E⊗e Jahn–Teller model with spin–orbit splitting: fifth level of a sector

A doublet (σz = ±1, σ₊ = σ₋† = |↑⟩⟨↓|) couples to the two circular components a and b of an untruncated vibration. In units of a's quantum,
H = a†a + b†b + σz + 0.2(aσ₊ + a†σ₋) + 0.2(b†σ₊ + bσ₋).
Enclose the fifth-lowest eigenvalue E among the states that H connects to |0,0,↓⟩ (no quanta in a, none in b).

Bounds are rounded outwards (lower ones down, upper ones up). Gaps and percentage errors come from the printed numbers.

aσ₊ annihilates |0,0,↓⟩, and b†σ₊ and a†σ₋ alternately generate |0,0,↓⟩, |0,1,↑⟩, |1,1,↓⟩, |1,2,↑⟩, |2,2,↓⟩, …. In this chain d(n) = ⟨n|H|n⟩ and β(n) = ⟨n−1|H|n⟩², counting sites from 0.
|j,j,↓⟩: d(2j) = j + j − 1 = 2j − 1, β(2j) = 0.04j.
|j,j+1,↑⟩: d(2j+1) = j + (j+1) + 1 = 2j + 2, β(2j+1) = 0.04(j+1).
Thus d = −1, 2, 1, 4, 3, 6, 5, 8, … and β = 0, 0.04, 0.04, 0.08, 0.08, 0.12, 0.12, 0.16, ….

For any weight q > 0, a link can lower the energy by at most qψ(n)² + (β/q)ψ(n−1)², by a completed square. So H ≥ diag R, with R(n) = d(n) − q(n) − β(n+1)/q(n+1) and q(0) = 0. For the tail, q(2j) = 0.25j and q(2j+1) = 0.5(j+1) give
R(2j) = 2j − 1 − 0.25j − 0.08 = 1.75j − 1.08,
R(2j+1) = 2j + 2 − 0.5(j+1) − 0.16 = 1.5j + 1.34.
Beyond site 7, R(n) ≥ R(8) = 5.92 ≥ x = 4.094, so there the pivots of H − x, eliminated inwards by p(n) = d(n) − x − β(n+1)/p(n+1), are at least q(n). From q(8) = 1, rounding down:
p(7): 3.906 − 0.16/1 → 3.746
p(6): 0.906 − 0.16/3.746 → 0.863
p(5): 1.906 − 0.12/0.863 → 1.766
p(4): −1.094 − 0.12/1.766 → −1.162
p(3): −0.094 + 0.08/1.162 → −0.026
p(2): −3.094 + 0.08/0.026 → −0.018
p(1): −2.094 + 0.04/0.018 → 0.128
p(0): −5.094 − 0.04/0.128 → −5.407
With four negative pivots, Sylvester's law of inertia allows at most four levels below x, so E ≥ 4.094.

Cutting the chain after site 7 can only raise each level (Ritz). At x = 4.096, rounding up:
p(7): 3.904 → 3.904
p(6): 0.904 − 0.16/3.904 → 0.864
p(5): 1.904 − 0.12/0.864 → 1.766
p(4): −1.096 − 0.12/1.766 → −1.163
p(3): −0.096 + 0.08/1.163 → −0.027
p(2): −3.096 + 0.08/0.027 → −0.133
p(1): −2.096 + 0.04/0.133 → −1.795
p(0): −5.096 + 0.04/1.795 → −5.073
Five are negative, so E < 4.096.

Likewise, with more digits and enough sites to converge, for levels 1 to 6:
level | uncoupled | lower | upper
1 | −1 | −1.0134 | −1.0133
2 | 1 | 0.9366 | 0.9367
3 | 2 | 2.0497 | 2.0498
4 | 3 | 2.8912 | 2.8913
5 | 4 | 4.0948 | 4.0949
6 | 5 | 4.8495 | 4.8496
Levels 5 and 6 stay at least 0.754 apart.

Levels 4 to 6 have the mean spacing D ≈ 0.979. Each row is a separate certificate, whose pivots keep more digits than the worked ones.
last site kept | lower (pivots) | upper (chain cut there) | gap/D | time
4 | 4.0941 | 4.0988 | 0.0048 | 3 ms
5 | 4.09476 | 4.09509 | 3.4e-4 | 3 ms
6 | 4.094799 | 4.094827 | 2.9e-5 | 3 ms
7 | 4.09481256 | 4.09481317 | 6.2e-7 | 3 ms
8 | 4.0948129610 | 4.0948129668 | 5.9e-9 | 4 ms

The uncertified eigenvector's largest weights are 93.4% on |1,2,↑⟩ and 5.5% on |2,2,↓⟩, with ⟨a†a⟩ ≈ 1.06, ⟨b†b⟩ ≈ 1.99 and ⟨σz⟩ ≈ 0.873. Second-order perturbation theory about site 3 gives 4 + 0.08/3 + 0.08/1 ≈ 4.107, which is too high by 1.2% of D.